A one-dimensional cluster A₄B₂ with contact forces

The real line holds four bosons A of mass 1 and two bosons B of mass 5. H = Σpᵢ²/2mᵢ + Σgᵢⱼδ(xᵢ − xⱼ) over 15 pairs (ħ = 1), where g(AA) = −3, g(AB) = −2 and g(BB) = 2. Is A₄B₂ stable, and where is the bottom E of its spectrum?

Decimal bounds, including those on the margin of stability, are rounded outwards (lower ones down, upper ones up). Percentages come from the printed bounds.

A pair of reduced mass μ has the cusp exp(−κ|x|), with κ = −μg: κ(AA) = 3 × 1/2 = 3/2, κ(AB) = 2 × 5/6 = 5/3 and κ(BB) = −2 × 5/2 = −5. So A₂ is bound at −½ × 3/2 × 3 = −9/4 and AB is bound at −½ × 5/3 × 2 = −5/3.

Hall–Post: the internal kinetic energy is the sum of the pairs' relative ones with weights (mᵢ + mⱼ)/14, and each weight divides that pair's energy. Dropping the BB repulsion leaves E ≥ −6 × (9/4)/(1/7) − 8 × (5/3)/(3/7) = −2261/18 ≥ −125.6112.

Barta: E is at least the least Hψ/ψ of any positive ψ. The product ψ of the 15 cusps cancels every δ, and decays in each gap at the rate a = Σκ of the pairs spanning it. With vᵢ = −∂ᵢ ln ψ/mᵢ, the nine orderings up to reflection have
ordering | a | v | Hψ/ψ = −Σ½mv² | probability
AAAABB | 47/6, 38/3, 29/2, 40/3, 5/3 | −47/6, −29/6, −11/6, 7/6, 7/3, 1/3 | −1055/18 | 0.0264
AAABAB | 47/6, 38/3, 29/2, 37/6, 5/3 | −47/6, −29/6, −11/6, 5/3, 9/2, 1/3 | −1105/18 | 0.0572
AAABBA | 47/6, 38/3, 29/2, 37/6, 47/6 | −47/6, −29/6, −11/6, 5/3, −1/3, 47/6 | −1475/18 | 0.0122
AABAAB | 47/6, 38/3, 23/3, 37/6, 5/3 | −47/6, −29/6, 1, 3/2, 9/2, 1/3 | −1015/18 | 0.1081
AABABA | 47/6, 38/3, 23/3, 37/6, 47/6 | −47/6, −29/6, 1, 3/2, −1/3, 47/6 | −1385/18 | 0.0230
AABBAA | 47/6, 38/3, 23/3, 38/3, 47/6 | −47/6, −29/6, 1, −1, 29/6, 47/6 | −1615/18 | 0.0056
ABAAAB | 47/6, 37/6, 23/3, 37/6, 5/3 | −47/6, 1/3, −3/2, 3/2, 9/2, 1/3 | −785/18 | 0.2221
ABAABA | 47/6, 37/6, 23/3, 37/6, 47/6 | −47/6, 1/3, −3/2, 3/2, −1/3, 47/6 | −385/6 | 0.0236
BAAAAB | 5/3, 37/6, 23/3, 37/6, 5/3 | −1/3, −9/2, −3/2, 3/2, 9/2, 1/3 | −415/18 | 0.5218
The least value, in AABBAA, proves E ≥ −1615/18 ≥ −89.7223. The probabilities go as 1/Πa, halved for AABBAA, ABAABA and BAAAAB with no separate mirror image, and averaging with their unrounded values gives E ≤ −37.6551.

The v need not be a gradient. Squaring ∂ᵢ + mᵢvᵢ proves E ≥ −max Σ½mv² whenever the separation speeds of two neighbours, before and after their exchange, add up to at least −2g: 6 for AA, 4 for AB and −4 for BB. The optimum rounds to this, with v reversed and negated in mirror images.
ordering | v | Σ½mv²
AAAABB | −7.85, −4.85, −1.85, 1.15, 2.34, 0.34 | 58.923
AAABAB | −7.93, −4.93, −1.93, 0.71, 3.52, 1.54 | 58.8418
AAABBA | −7.2, −4.2, −1.2, 1.69, −0.31, 5.67 | 58.91495
AABAAB | −7.68, −4.68, −0.48, 0.88, 3.88, 2 | 58.9328
AABABA | −7.25, −4.25, 0.06, 1.17, 0.7, 6.58 | 58.87915
AABBAA | −6.47, −3.47, 1, −1, 3.47, 6.47 | 58.9018
ABAAAB | −7.4, −1.6, −1.8, 1.2, 4.2, 2.36 | 58.864
ABAABA | −7.03, −1.19, −1.5, 1.5, 1.19, 7.03 | 58.7514
BAAAAB | −2.7, −4.5, −1.5, 1.5, 4.5, 2.7 | 58.95
In AABABA, for instance, AA has 2 × 3 = 6, AB has 4.31 − 0.31 = 4 with ABAABA, BA has 1.11 + 2.89 = 4 with AAABBA, AB has −0.47 + 4.47 = 4 with AABBAA and BA has 5.88 − 1.88 = 4 with AABAAB. Hence E ≥ −58.95.

For an upper bound, let the rate in a gap depend freely on the two groups that it separates: a = 7.3 for A–A₃B₂, 7.5 for B–A₄B, 12.1 for A₂–A₂B₂, 11.1 for AB–A₃B, 14.5 for B₂–A₄, 14.5 for A₃–AB₂ and 12.3 for A₂B–A₂B.
ordering | probability, rounded to sum to 1 | v | Σ½mv² | contacts Σga
AAAABB | 0.0921 | −7.3, −4.8, −2.4, 0, 1.4, 1.5 | 51.57 | −21.9 − 36.3 − 43.5 − 29 + 15 = −115.7
AAABAB | 0.1203 | −7.3, −4.8, −2.4, 0.68, 3.6, 1.5 | 54.31 | −21.9 − 36.3 − 29 − 22.2 − 15 = −124.4
AAABBA | 0.1236 | −7.3, −4.8, −2.4, 0.68, 0.76, 7.3 | 70.29 | −21.9 − 36.3 − 29 + 22.2 − 14.6 = −79.6
AABAAB | 0.1419 | −7.3, −4.8, −0.04, 1.2, 3.6, 1.5 | 50.99 | −21.9 − 24.2 − 24.6 − 33.3 − 15 = −119
AABABA | 0.1458 | −7.3, −4.8, −0.04, 1.2, 0.76, 7.3 | 66.98 | −21.9 − 24.2 − 24.6 − 22.2 − 14.6 = −107.5
AABBAA | 0.0669 | −7.3, −4.8, −0.04, 0.04, 4.8, 7.3 | 76.34 | −21.9 − 24.2 + 24.6 − 24.2 − 21.9 = −67.6
ABAAAB | 0.1547 | −7.3, −0.76, −1.2, 1.2, 3.6, 1.5 | 41.63 | −14.6 − 22.2 − 36.9 − 33.3 − 15 = −122
ABAABA | 0.0794 | −7.3, −0.76, −1.2, 1.2, 0.76, 7.3 | 57.62 | −14.6 − 22.2 − 36.9 − 22.2 − 14.6 = −110.5
BAAAAB | 0.0753 | −1.5, −3.6, −1.2, 1.2, 3.6, 1.5 | 25.65 | −15 − 33.3 − 36.9 − 33.3 − 15 = −133.5
The unrounded entries give E ≤ −55.2143, and sums of 3, 8 and 24 such functions, which lack in–out correlation between identical particles, give −56.1120, −56.3891 and −56.5368 (0.68 s).

Against E ≤ −56.5368, relative gaps are 122% for Hall–Post, 59% for Barta and 4.2% for the unrounded v, whose bound is −58.8836 (20 ms). Dropping the BB repulsion lowers that to −64.009. Uncertified, the optimum's multipliers (and the trial state) give probability 0.186 (0.160) to AABABA, 0.122 (0.143) to AABAAB and 0.098 (0.135) to ABAAAB, the trial state's three likeliest orderings, while ⟨δ⟩ is 3.39 (3.32) for AA, 3.71 (3.59) for AB and 1.32 (2.35) for BB.

The same bound on the fragments gives thresholds of at least −41.3636 for B + A₄B, at least −30.9043 for A + A₃B₂, −45/2 for B₂ + A₄, at least −21.7627 for AB + A₃B, at least −15.8358 for A₂ + A₂B₂, at least −15.2294 for A₂B + A₂B and at least −13.0145 for A₃ + AB₂. So A₄B₂ is stable, by at least 15.1732, or about 27% of |E|.